Seven s and d bosons between the U(5) and O(6) limits: the lowest L = 0 level

In the interacting boson model of a nucleus, seven bosons occupy one s and five d states. With n_d the number of d bosons, d̃_m = (−1)^m d_(−m) and T_k = [d† × d̃] coupled to rank k,
H = 14 n_d − Q·Q, Q = d†s + s†d̃,
in units of the quadrupole strength. Bound E, the lowest energy with angular momentum L = 0.

After allowing for any numerical error, bounds are rounded outwards (lower ones down, upper ones up), and gaps come from the printed numbers. In the pair matrices, diagonal elements are rounded down, and the others away from zero.

Q is a generator of O(6), and Q·Q = σ(σ + 4) − τ(τ + 3) in the labels of O(6) and O(5). So at L = 0, H = f − σ(σ + 4), with f = 14 n_d + τ(τ + 3), and E is at least the sum of the parts' minima. This L allows τ = 0, 3, 6 with n_d = τ, τ + 2, …, and f is least at n_d = 0, τ = 0. With σ ≤ 7, E ≥ 0 − 77 ≥ −77.00. The two parts both conserve τ, and together are tridiagonal in n_d, since σ(σ + 4) = 7·11 − P†P with P = d̃·d̃ − s². At τ = 0 the diagonal is (−35, −19, 13, 61) and the off-diagonal −(√420, √560, √324), with no eigenvalue below −52.28. Next, τ = 3 has none below −10.89 and τ = 6 none below 61.00. So E ≥ −52.28, which is sharp up to rounding, as these matrices are all of H.

H is also a sum over 21 pairs, once one-body terms are shared among 6 partners. On the pair states (s², d²) of spin 0, (sd, d²) of spin 2 and d² of spin 4, the pair Hamiltonian, rounded so that its lowest eigenvalues can only fall, is [−1.6667, −4.4722; −4.4722, 4.3333], [−0.6667, 0; 0, 4.3333] and 4.3333, with lowest eigenvalues ≥ −4.052, −0.6667 and 4.3333. So E ≥ 21·(−4.052) ≥ −85.10. Fixing ⟨L·L⟩ = 0 gives −63.54. That optimum is no state, since its unrounded moments give ⟨|d†s − s†d̃|²⟩ ≈ −18 and ⟨T₃·T₃⟩ ≈ −2.7.

Squares of one-body operators can't be negative, so they can be subtracted from H first, as can any multiple of L·L, which vanishes in this sector. The best choice, rounded, is O₁†·O₁ + 4.03 T₃·T₃ + 0.403 L·L, with O₁ = −0.23 d†s + 0.58 s†d̃. The pair matrices become [−1.7549, −3.8756; −3.8756, 17.6545], [−2.4995, 0; 0, −2.4955] and −2.4955, with lowest eigenvalues ≥ −2.5002, −2.4995 and −2.4955. So E ≥ 21·(−2.5002) ≥ −52.51. Unrounded, the bound is −52.50. Reoptimized, it falls to −55.13 without the squares of rank 2 and −53.67 without T₃·T₃, while any other one kind can be left out to these digits.

The lowest L = 0 states of the three symmetry limits, and diagonalization (72 states), give upper bounds. The relaxations' moments are uncertified.
source | bound on E | ⟨n_d⟩ | ⟨n_d²⟩ | ⟨Q·Q⟩
U(5) vibrator | ≤ −34.99 | 0 | 0 | 35.00
O(6) γ-soft rotor | ≤ −40.24 | 2.63 | 9.00 | 77.00
SU(3) rotor | ≤ −2.49 | 4.31 | 20.36 | 62.80
diagonalization | ≤ −52.27 | 1.02 | 2.52 | 66.51
with squares (20 ms) | ≥ −52.50 | 1.02 | 2.78 | 66.75
pairs and L·L (20 ms) | ≥ −63.54 | 1.09 | 7.64 | 78.81
So −52.28 ≤ E ≤ −52.27, with the lower bound from the tridiagonal matrices. Relative to the quadrupole energy 66.51, the gaps are 37% for the separate Casimirs, 17% for pairs with ⟨L·L⟩ fixed and 0.35% with squares.

Two lower bounds and the upper bound, for even L up to 8:
L | tridiagonal | with squares | E ≤
0 | −52.28 | −52.50 | −52.27
2 | −42.29 | −49.70 | −42.28
4 | −28.38 | −40.43 | −28.37
6 | −10.89 | −25.87 | −10.88
8 | 9.94 | −5.98 | 9.95
E(2) − E(0) lies between 9.98 and 10.00, and the ratio [E(4) − E(0)]/[E(2) − E(0)] between 2.39 and 2.40, which excludes a harmonic vibrator's 2 and a rigid rotor's 10/3.